Glauber dynamics of a lattice gas on the triangular lattice with a site on every edge

Every site of the triangular lattice with a site on every edge (each corner site has 6 neighbours; each edge site has 2 neighbours) has a particle (●) or none (○). A configuration's weight has a factor 1/3 per bond with both ends occupied and 3/2 per particle on edge sites. At rate 1 each site is redrawn given the rest. Bound the generator's least nonzero decay rate Δ, for all large periodic systems whose sides are multiples of 6 cells.

All bounds and ranges are rounded outwards (lower limits down, upper ones up). The percentage width comes from the printed bounds.

Dobrushin's bound. A one-site difference between two coupled copies heals at rate 1. It spreads to a neighbour no faster than its influence, the total variation by which it changes that neighbour's law. So Δ ≥ 1 − Σ influence. Throughout, outside neighbours are treated as independent, even if shared or adjacent, which only adds cases. A site's law, as one neighbour (the partner) changes, with one row for each value of its odds:
other neighbours | odds ●:○ without the partner | P(●) if the partner is ●, ○ | influence
corner site:
●●●●● | 1:243 | 1/730, 1/244 | 243/89060
●●●●○ | 1:81 | 1/244, 1/82 | 81/10004
●●●○○ | 1:27 | 1/82, 1/28 | 27/1148
●●○○○ | 1:9 | 1/28, 1/10 | 9/140
●○○○○ | 1:3 | 1/10, 1/4 | 3/20
○○○○○ | 1:1 | 1/4, 1/2 | 1/4
edge site:
● | 1:2 | 1/7, 1/3 | 4/21
○ | 3:2 | 1/3, 3/5 | 4/15
Here weighting corner and edge sites 25:14 multiplies each term by the neighbour's weight over the site's, and 1 − max((84/25)·4/15, (25/7)·1/4) gives Δ ≥ 0.104.

Pairs. Minus the generator is a sum H of projectors hₓ = 1 − (conditional average over site x), which commute unless adjacent, so H² ≥ H + Σ{h,h′} over bonds. Also {h,h′} ≥ −c(th + h′/t) for any t > 0, with c the two sites' maximal correlation given the rest. The largest distinct values:
their odds without each other | joint weights | c²
1:9, 1:2 | [[1,6], [27,54]] | 108²/(7·81·28·60) = 3/245
1:9, 3:2 | [[1,2], [27,18]] | 36²/(3·45·28·20) = 3/175
1:3, 1:2 | [[1,6], [9,18]] | 36²/(7·27·10·24) = 1/35
1:3, 3:2 | [[1,2], [9,6]] | 12²/(3·15·10·8) = 1/25
1:1, 1:2 | [[1,6], [3,6]] | 12²/(7·9·4·12) = 1/21
1:1, 3:2 | [[1,2], [3,2]] | 4²/(3·5·4·4) = 1/15
So c ≤ 0.2582. Then weighting corner and edge sites 19:11 multiplies each term by the neighbour's weight over the site's, and 1 − max((66/19)·0.2582, (38/11)·0.2582) gives Δ ≥ 0.103.

The coefficient of h may depend on the other sites, which h leaves alone. An exact check shows {h,h′} + ah + a′h′ ≥ 0 with these a, listed by the site's odds without its partner, for partner ●, ○:
corner site: 1:243 → 0.11, −0.01; 1:81 → 0.13, −0.01; 1:27 → 0.17, −0.01; 1:9 → 0.22, 0.01; 1:3 → 0.31, 0.05; 1:1 → 0.42, 0.11
edge site: 1:2 → 0.32, 0.37; 3:2 → 0.27, 0.32
Over its bonds, a site's a add up, for example, to −3·0.01 + 3·0.22 = 0.63 amid ●●●○○○ (corner); 4·0.01 + 2·0.31 = 0.66 amid ●●○○○○ (corner); 5·0.05 + 0.42 = 0.67 amid ●○○○○○ (corner); 6·0.11 = 0.66 amid ○○○○○○ (corner); 2·0.32 = 0.64 amid ●● (edge); 0.37 + 0.27 = 0.64 amid ●○ (edge); 2·0.32 = 0.64 amid ○○ (edge). The largest possible sum is 0.67, so Δ ≥ 0.33.

Clusters. A semidefinite program shares the products in H² among the bonds and the connected sets of k sites, so that each set's Σb{h,h′} + Σah is ≥ 0 for every boundary. Then Δ ≥ 1 − Σa, summed over the sets that contain a site.
k | shapes | boundary cases | Δ ≥ (each a constant) | Δ ≥ (each a depends on the neighbours) | unknowns in the latter | seconds
2 | 1 | 12 | 0.105 | 0.376 | 16 | 0.05
3 | 2 | 48 | 0.204 | 0.424 | 54 | 0.2
4 | 2 | 88 | 0.308 | 0.459 | 84 | 1
5 | 4 | 259 | 0.375 | 0.494 | 158 | 23
Without the positive products of non-neighbours, k = 5 gives 0.394.

Upper bound. Δ ≤ ⟨H²⟩/⟨H⟩ for any test function. Take Σεₓuₓ, with u = 1, 0 on ●, ○ and ε alternating in sign, of size 4:1 on corner and edge sites. With dₓ = hₓuₓ, the ratio is 1 + 2Σ_bonds Re(ε*ε′)⟨dd′⟩/Σ_sites |ε|²⟨d²⟩. Each average lies between its extremes over all boundary conditions of a surrounding patch:
patch | ⟨d²⟩ corner | ⟨d²⟩ edge | ⟨dd′⟩ | Δ ≤
8 sites (0.03 s) | 0.037 to 0.113 | 0.224 to 0.24 | 0.0096 to 0.028 | 0.818
10 sites (0.03 s) | 0.0378 to 0.0906 | 0.228 to 0.24 | 0.0097 to 0.028 | 0.786
14 sites (0.06 s) | 0.0379 to 0.0611 | 0.233 to 0.239 | 0.0099 to 0.0245 | 0.720
20 sites (2 s) | 0.0383 to 0.0497 | 0.236 to 0.239 | 0.01 to 0.0137 | 0.683
Per cell, the last is 1 + (−48·0.01)/(16·0.0497 + 3·0.239). So 0.494 ≤ Δ ≤ 0.683, a width of 28% of the upper bound.